Slowest relaxation of a stirred mixture of 4 species

N particles react by
2A ⇌ 2C, k = 1 forward, 9 back
A + B ⇌ B + C, k = 2 forward, 6 back
A + B ⇌ C + D, k = 1 forward, 3 back
A + D ⇌ B + C, k = 1 forward, 3 back
A + D ⇌ 2C, k = 1 forward, 3 back
at rates k·nn′/N, or k·n(n − 1)/N for like reactants. Bound the master equation's least nonzero decay rate Δ, over all compositions, as N → ∞.

All bounds are rounded outwards (lower ones down, upper ones up). The percentage width comes from the printed bounds.

Write dp/dt = −Hp/N. Detailed balance holds at A:B:C:D = 3:1:1:1, so H is similar to a sum of positive terms hᵢⱼ, one for each pair of particles. Two particles: H = [[2,0,0,0,−18,0], [0,3,0,−6,0,−3], [0,0,2,−3,−6,0], [0,−2,−1,9,0,0], [−2,0,−1,0,24,0], [0,−1,0,0,0,3]] on AA,AB,AD,BC,CC,CD; and H = 0 on any other pair. So a pair term has norm at most 25.769.

Upper bounds. The fractions obey a′ = −2a² − 3ab − 2ad + 9bc + 21c² + 3cd, b′ = −ab + ad − 3bc + 3cd, c′ = 2a² + 3ab + 3ad − 9bc − 24c² − 3cd, d′ = ab − 2ad + 3bc + 3c² − 3cd. Near an equilibrium, linear observables are eigenfunctions up to an error of order 1/√N, so each nonzero eigenvalue x of the linearized dynamics is at least Δ. Among the species present, its matrix is minus the Jacobian. For absent species it is instead minus the rate matrix of one such particle in that background, which counts as lost when a reaction leaves two of them. For example, by composition A:B:C:D,
0:1:0:0 has [[3,0,−6,0], [0,0,0,0], [−2,0,9,0], [0,0,0,0]], x²(x² − 12x + 15) = 0, so Δ ≤ 6 − √21 ≤ 1.418.
0:0:0:1 has [[2,0,0,0], [0,0,0,0], [0,0,3,0], [0,0,0,0]], x²(x − 2)(x − 3) = 0, so Δ ≤ 2.
0:1:0:1 has [[5,0,−12,0], [0,0,0,0], [−4,0,12,0], [0,0,0,0]]/2, x²(2x² − 17x + 6) = 0, so Δ ≤ (17 − √241)/4 ≤ 0.3690.
3:1:1:1 has [[17,0,−54,3], [0,6,0,−6], [−18,0,60,−6], [1,−6,−6,9]]/6, x(6x³ − 92x² + 197x − 48) = 0, so Δ ≤ 0.2795.

Lower bounds. H² sums products of pair terms that coincide (≥ 0), share one particle (T) or are disjoint (R ≥ 0). If T + tR ≥ κH for n particles and some fixed t, averaging over the n-subsets of N particles gives T + tR(n − 3)/(N − 3) ≥ κH(N − 2)/(n − 2). For large N the left side is at most H², so Δ ≥ κ/(n − 2).

Lower bounds on Δ as n grows. Knabe's version uses only the n-particle gap ε and the pair term's norm, and the other columns are κ/(n − 2):
n | largest matrix | gap ε of H ≥ | Knabe (ε − 25.769)/(n − 2) | t = 0 | t = 1 | t = 100 | seconds
3 | 16 | 0.4109 | none | fails (≈ −2.6) | fails (≈ −2.6) | fails (≈ −2.6) | 0.02
4 | 30 | 0.716 | none | fails (≈ −1.5) | fails (≈ −1.3) | fails (≈ −0.71) | 0.02
5 | 50 | 0.8755 | none | fails (≈ −1.1) | fails (≈ −0.90) | fails (≈ −0.26) | 0.02
7 | 112 | 1.258 | none | fails (≈ −0.74) | fails (≈ −0.53) | 0.0385 | 0.06
10 | 275 | 2.016 | none | fails (≈ −0.49) | fails (≈ −0.28) | 0.171 | 0.3

So 0.171 ≤ Δ ≤ 0.2795, a width of 39% of the upper bound. A worst state (uncertified) at n = 10, t = 100 has mean composition 8:58:3:31%, against 50:17:17:17% (100% in all before rounding) for the best equilibrium above.